Deep tunnelling of CD₃ in pentanenitrile

The CD₃ group of pentanenitrile (SMILES CCCCC#N), with the dihedrals C–C–C–C near 180° and C–C–C–C near 180°, turns about its C–C bond. In cm⁻¹, on 2π-periodic functions,

H = −2.99 d²/dφ² + V, V = 1073(1 − cos 3φ)/2 + 2(1 − cos 6φ)/2.

V was fitted to MP2/def2-TZVP energies along a relaxed scan, and F = 2.99 comes from the reduced moment of inertia; the rounded numbers define H.

The ground state, of energy E₀, has period 2π/3. The lowest level whose state gains a phase exp(2πi/3) over that angle lies higher by δ. Bound δ without subtracting two energies. All claims are about this model, not about experiment.

Bounds on E₀, δ and the integrals M and R are rounded outwards (lower ones down, upper ones up), but the tabulated q± and ψ± to the nearest. Ratios, percentages and bounds on δ come from the printed numbers.

Put θ = 3φ, let ψ be the ground state, and write M = ∫ψ² dθ and R = ∫ψ⁻² dθ over one period. Write the other state as fψ, with f(θ + 2π) = exp(2πi/3)f(θ). Then δ = min 26.91∫ψ²|f′|²/∫ψ²|f|². Over any period f changes by √3|f|, so by Cauchy–Schwarz 3|f|² ≤ R∫ψ²|f′|², and δ ≥ 80.73/(MR). Since 4·2 < 1073, V rises all the way from θ = 0 to π, and ψ falls. Now try f = 1 + (exp(2πi/3) − 1)t, with t(θ) = R⁻¹∫₀^θ ψ⁻². It has |f|² = 1 − 3t(1 − t), and ψ²t ≤ θ/R up to π, so ∫ψ²|f|² ≥ M − 3π²/R and δ ≤ 80.73/(MR − 3π²).

A rough E₀ is enough. With c = cos θ, exp(3.04c) has local energy 289.8085 − 454.6936c + 246.6915c² ≥ 80.2, which is Barta's lower bound. The state cos^12(θ/2) has ⟨c⟩ = 12/13 and energy 26.91·12²/92 + 1073/26 + 2·25/(13·14) ≈ 42.12 + 41.27 + 0.27. So 80.2 ≤ E₀ ≤ 83.7.

Start at the barrier top with ψ = 1, ψ′ = 0, and follow ψ″ = qψ, q = (V − E₀)/26.91, into the well. By Sturm's comparison a larger q makes ψ larger. On 8 steps of 22.5°, use q₊ = (max V − 80.2)/26.91 or q₋ = (min V − 83.7)/26.91, with values of ψ± at each step's end:

θ | V | q₋ | q₊ | ψ₋ | ψ₊
180° to 157.5° | 1073.0 to 1032.5 | 35.26 | 36.89 | 5.20 | 5.48
157.5° to 135° | 1032.5 to 916.9 | 30.96 | 35.39 | 47.3 | 56.7
135° to 112.5° | 916.9 to 743.5 | 24.52 | 31.09 | 351 | 524
112.5° to 90° | 743.5 to 538.5 | 16.90 | 24.65 | 1940 | 3900
90° to 67.5° | 538.5 to 332.9 | 9.260 | 17.03 | 7450 | 21700
67.5° to 45° | 332.9 to 158.1 | 2.766 | 9.390 | 18900 | 84000
45° to 22.5° | 158.1 to 41.1 | −1.582 | 2.896 | 30700 | 215000
22.5° to 0° | 41.1 to 0.0 | −3.110 | −1.452 | held | 354000

The first entries are cosh(5.938π/8) and cosh(6.074π/8). ψ₋ is held constant from the step on which it would turn down, since the true ψ keeps rising. Integrating exactly, M ≤ 2∫ψ₊² ≤ 8.68×10¹⁰ and R ≤ 2∫ψ₋⁻² ≤ 0.3371, which already proves δ ≥ 2.75×10⁻⁹ cm⁻¹. The table refines the steps, and its starred rows use 83.525 ≤ E₀ ≤ 83.526, from 13 plane waves and a Schur complement.

steps | M | R | δ | upper/lower | time
8 | [1.40×10⁹, 8.68×10¹⁰] | [0.3293, 0.3371] | [2.75×10⁻⁹, 1.76×10⁻⁷] | 64 | 1 ms
20 | [5.20×10⁹, 2.84×10¹⁰] | [0.3295, 0.3317] | [8.56×10⁻⁹, 4.72×10⁻⁸] | 5.5 | 2 ms
100 | [1.00×10¹⁰, 1.52×10¹⁰] | [0.32977, 0.33060] | [1.60×10⁻⁸, 2.45×10⁻⁸] | 1.53 | 8 ms
500 | [1.13×10¹⁰, 1.34×10¹⁰] | [0.32985, 0.33050] | [1.82×10⁻⁸, 2.17×10⁻⁸] | 1.19 | 30 ms
2500 | [1.16×10¹⁰, 1.31×10¹⁰] | [0.32987, 0.33048] | [1.86×10⁻⁸, 2.11×10⁻⁸] | 1.13 | 200 ms
2500* | [1.174×10¹⁰, 1.190×10¹⁰] | [0.3304323, 0.3304419] | [2.053×10⁻⁸, 2.082×10⁻⁸] | 1.014 | 200 ms
20000* | [1.1809×10¹⁰, 1.1829×10¹⁰] | [0.3304363, 0.3304378] | [2.0653×10⁻⁸, 2.0689×10⁻⁸] | 1.0017 | 1.5 s

At 2500 steps the rough E₀ accounts for 89% of ln(upper/lower). In the end E₀ is known to 0.001 cm⁻¹ and δ to 3.6×10⁻¹¹, or 0.17% of itself; subtraction would need both levels to 13 digits (uncertified, it gives 2.0671×10⁻⁸). Half a tunnelling period of the CD₃ group in pentanenitrile is about 0.00081 s. Mathieu's deep-well formula 161.46·√(2/π)·s^(3/4)·exp(−4√s), with s = 1073/26.91 ≈ 39.8737 and the term 2(1 − cos 6φ)/2 ignored, gives 2.19×10⁻⁸, or 1.06 times the lower bound.

Gaps and ratios use the printed bounds unless stated. Intermediate decimals and uncertified values are each rounded from full precision. The final bounds are the row with 20000 steps, and the worked staircase is the first row.